Bosons at fillings 1/2, 1 and 30 of the lowest Landau level, with V₀ = 1, V₂ = 1, V₄ = 1 and V₆ = 0.3

Spinless bosons on the infinite plane are confined to the lowest Landau level, with ν particles per flux quantum. A pair with relative angular momentum m costs Vₘ, with V₀ = 1, V₂ = 1, V₄ = 1 and V₆ = 0.3, and all others zero. We bound e, the least energy per particle, in this projected model.

Bounds are rounded outwards: lower ones down, and upper ones (the trial states' energies) up. Gaps and percentages come from the printed numbers.

The guiding centres Rⱼ have a structure factor s = ⟨|Σⱼ exp(ik·Rⱼ)|²⟩/N ≥ 0, averaged over angles and without the mean density's peak. Write x = k² and [f] = ∫s f exp(−x/2) dx. A particle has on average aₘ = 2ν − 2(−1)ᵐ + [Lₘ] ≥ 0 partners of relative angular momentum m, with Laguerre's Lₘ(x). The statistics make aₘ = 0 for odd m. With U = L₀ + L₂ + L₄ + 0.3L₆ = 33/10 − (39/5)x + (23/4)x² − (5/3)x³ + (11/48)x⁴ − (3/200)x⁵ + (1/2400)x⁶, e = ½ΣVₘaₘ = 3.3ν − 3.3 + [U]/2. Since s ≥ 0, any W ≤ U has [W] ≤ [U]. A certificate is a W whose moment the constraints bound from below. Interval arithmetic proves each inequality for all x > 0.

ν = 1/2.
W = −0.603L₁ + 0.5L₂ − 0.339L₃ + 0.736L₄ − 0.152L₅ + 0.209L₆ = 0.351 − 2.818x + 5.514x²/2 − 5.265x³/6 + 3.111x⁴/24 − 1.102x⁵/120 + 0.209x⁶/720 ≤ U

x | 0.5 | 1 | 1.6 | 4 | 6.2 | 10 | 15.2
U | 0.643 | −0.202 | 0.065 | 2.447 | 3.628 | 41.97 | 561
W | −0.471 | −0.467 | 0.064 | 2.000 | 3.620 | 38.57 | 561

So [W] = 5.078 − 0.702ν + 0.5a₂ + 0.736a₄ + 0.209a₆, and e ≥ −1.65 + 2.3635 = 0.7135.

ν = 1.
W = −0.56L₁ + 0.47L₂ − 0.34L₃ + 0.68L₄ − 0.2L₅ + 0.15L₆ = 0.2 − 1.98x + 3.78x²/2 − 3.38x³/6 + 1.93x⁴/24 − 0.7x⁵/120 + 0.15x⁶/720 ≤ U

x | 0.5 | 1 | 1.4 | 2 | 4 | 5.7 | 10 | 14.8
U | 0.6430 | −0.2021 | −0.1205 | 0.5800 | 2.447 | 2.947 | 41.97 | 467
W | −0.3831 | −0.3785 | −0.1343 | 0.4067 | 1.933 | 2.929 | 35.23 | 464

So [W] = 4.8 − 0.4ν + 0.47a₂ + 0.68a₄ + 0.15a₆, and e ≥ 2.2.

ν = 30.
W = −0.4L₁ + 0.1L₂ + 0.7L₄ − 0.4L₅ = −0.6x + 0.3x²/2 + 1.2x³/6 − 1.3x⁴/24 + 0.4x⁵/120 ≤ U

x | 0.5 | 1.2 | 2 | 4.5 | 7 | 10 | 16.5
U | 0.643 | −0.221 | 0.580 | 2.516 | 5.928 | 41.97 | 1000
W | −0.241 | −0.262 | 0.240 | 2.502 | −2.281 | 0.667 | 991

So [W] = 3.2 + 0.1a₂ + 0.7a₄, and e ≥ 95.7 + 1.6 = 97.3.

From above, a condensate with one vortex in each cell of area 2π has e = νΣU(G²) exp(−G²/2), over all reciprocal vectors. The triangular lattice's first shells, of six each, have G² = 4π/√3 times 1, 3 and 4, where U = 7.078, 7832 and 66570. The table sums all shells, unrounded. Laughlin's 1/p state has aₘ = 0 for m < p, so its energy is at most the largest that the constraints then allow.

State | ν = 1/2 | ν = 1 | ν = 30
triangular vortex lattice | 2.76 | 5.52 | 166
square vortex lattice | 2.82 | 5.63 | 169
Laughlin fluid | 3.55 (1/2) | – | –
domains of Laughlin's 1/2 and a vortex lattice | – | 6.34 (lattice at ν = 5/4) | –

Optimized lower bounds follow, first from the pair constraints up to a given m, and last with one group of them left out.

Constraints | ν = 1/2 | ν = 1 | ν = 30 | Time
m ≤ 6 | 0.71 | 2.24 | 99 | 0.04 s
m ≤ 7 | 0.71 | 2.24 | 99 | 0.05 s
m ≤ 11 | 0.85 | 2.50 | 104 | 0.05 s
m ≤ 15 | 0.86 | 2.51 | 104 | 0.08 s
m ≤ 19 | 0.86 | 2.52 | 105 | 0.09 s
m ≤ 19 without the statistics' zeros | 0 | 0 | 85 | –
m ≤ 19 without aₘ ≥ 0 | −1.27 | 0.50 | 103 | –

With gaps relative to the best trial energy:
At ν = 1/2, 0.86 ≤ e ≤ 2.76 (69%).
At ν = 1, 2.52 ≤ e ≤ 5.52 (54%).
At ν = 30, 105 ≤ e ≤ 166 (37%).

The first amplitudes at the relaxations' optima are uncertified, and 0 means under 0.0005.

m | 0 | 2 | 4 | 6
ν = 1/2: aₘ with pair constraints | 1.73 | 0 | 0 | 0
in the best trial state | 1.16 | 3.07 | 0 | 4.29
ν = 1: aₘ with pair constraints | 5.04 | 0 | 0 | 0
in the best trial state | 2.32 | 6.13 | 0 | 8.57
ν = 30: aₘ with pair constraints | 186.89 | 0 | 0.68 | 77.13
in the best trial state | 69.58 | 183.94 | 0 | 257.13